Frustrating spins 1/2 on a triangle of triangles

All 9 sites have spin s = 1/2. H = Σ J Sᵢ·Sⱼ over 12 bonds:
J = 4 on 1–2, 1–3, 4–5, 5–6, 7–9, 8–9
J = −1 on 3–4, 4–6, 6–7
J = x on 1–9, 2–3, 7–8
As x rises from 0, bound the first point x* at which the ground state's total spin changes.

Bounds are rounded outwards (lower ones down, upper ones up), and the intercepts and slopes of the states' lines are rounded up. Percentages come from the printed bounds.

Write H = A + xB. For x ≤ 0, Lieb–Mattis applies to the sublattices {1,5,9} and {2,3,4,6,7,8}, of spins 3×1/2 = 3/2 and 6×1/2 = 3, so S = 3/2. Let E be the lowest energy with S = 3/2, and F that of the other 4 sectors. Certified diagonalization (<0.1 s) gives, at x = 0:
S | multiplets | energy ≥ | slope ⟨B⟩ ≤
1/2 | 42 | −12.301 | 0.414
3/2 | 48 | −12.503 | 0.531
5/2 | 27 | −6.687 | 0.617
7/2 | 8 | −0.751 | 0.751
9/2 | 1 | 5.249 | 0.751

Split B into solvable pieces:
  S₁·S₉ ≥ −(1/2)×(1/2 + 1) = −0.75
  S₂·S₃ ≥ −(1/2)×(1/2 + 1) = −0.75; likewise S₇·S₈
So B ≥ −0.75 − 2×0.75 = −2.25. By Weyl, F ≥ −12.301 − 2.25x while E's state at x = 0 gives E ≤ −12.502 + 0.531x, so x* ≥ 0.201/2.781 ≥ 0.0722.

E and F are concave, so they lie above their chords and below their states' lines ⟨A⟩ + x⟨B⟩. The spin holds while one of E's lines is under F's chords, and has changed once one of F's lines is under E's chords. A coarse scan first finds the spin changed at x = 2, so start there.
x = 2: E ≥ −11.527 with line −12.403 + 0.439x, and F ≥ −11.558 (S = 1/2) with line −12.206 + 0.325x.
  −12.403 + 0.439x minus F's chord is −0.102 at 0 and 0.033 at 2, so x* ≥ 2×0.102/0.135 ≥ 1.51.
  −12.206 + 0.325x minus E's chord is 0.297 at 0 and −0.029 at 2, so x* ≤ 2×0.297/0.326 ≤ 1.83.
x = 1.7: E ≥ −11.661 with line −12.434 + 0.456x, and F ≥ −11.657 (S = 1/2) with line −12.235 + 0.341x.
  [0, 1.7] is safe: at worst, at 1.7, −11.658 < −11.657.
  −12.434 + 0.456x minus F's chord is −0.0018 at 1.7 and 0.036 at 2, so x* ≥ 1.7 + 0.3×0.0018/0.0378 ≥ 1.714.
  −12.235 + 0.341x minus E's chord is 0.0057 at 1.7 and −0.026 at 2, so x* ≤ 1.7 + 0.3×0.0057/0.0317 ≤ 1.754.
x = 1.77: E ≥ −11.629 with line −12.427 + 0.452x, and F ≥ −11.634 (S = 1/2) with line −12.229 + 0.337x.
  −12.229 + 0.337x minus E's chord is 0.0049 at 1.7 and −0.00351 at 1.77, so x* ≤ 1.7 + 0.07×0.0049/0.00841 ≤ 1.741.
x = 1.73: E ≥ −11.6469 with line −12.4316 + 0.4537x, and F ≥ −11.6467 (S = 1/2) with line −12.2328 + 0.3389x.
  −12.4316 + 0.4537x minus F's chord is −0.00331 at 1.7 and 0.000001 at 1.73, so x* ≥ 1.7 + 0.03×0.00331/0.003311 ≥ 1.7299.
  −12.2328 + 0.3389x minus E's chord is 0.000397 at 1.73 and −0.003947 at 1.77, so x* ≤ 1.73 + 0.04×0.000397/0.004344 ≤ 1.7337.

So 1.7299 ≤ x* ≤ 1.7337. The width is 0.22% of the lower end, and Weyl's bound reached 4.2% of that end. To first order in x, S = 1/2 would cross at (−12.301 + 12.503)/(0.531 − 0.414) ≈ 1.73. Classical spins start to cant near 0.347. Further diagonalization finds a ground state with S = 1/2 at x = 1.74, 2, 3, 5 and 10.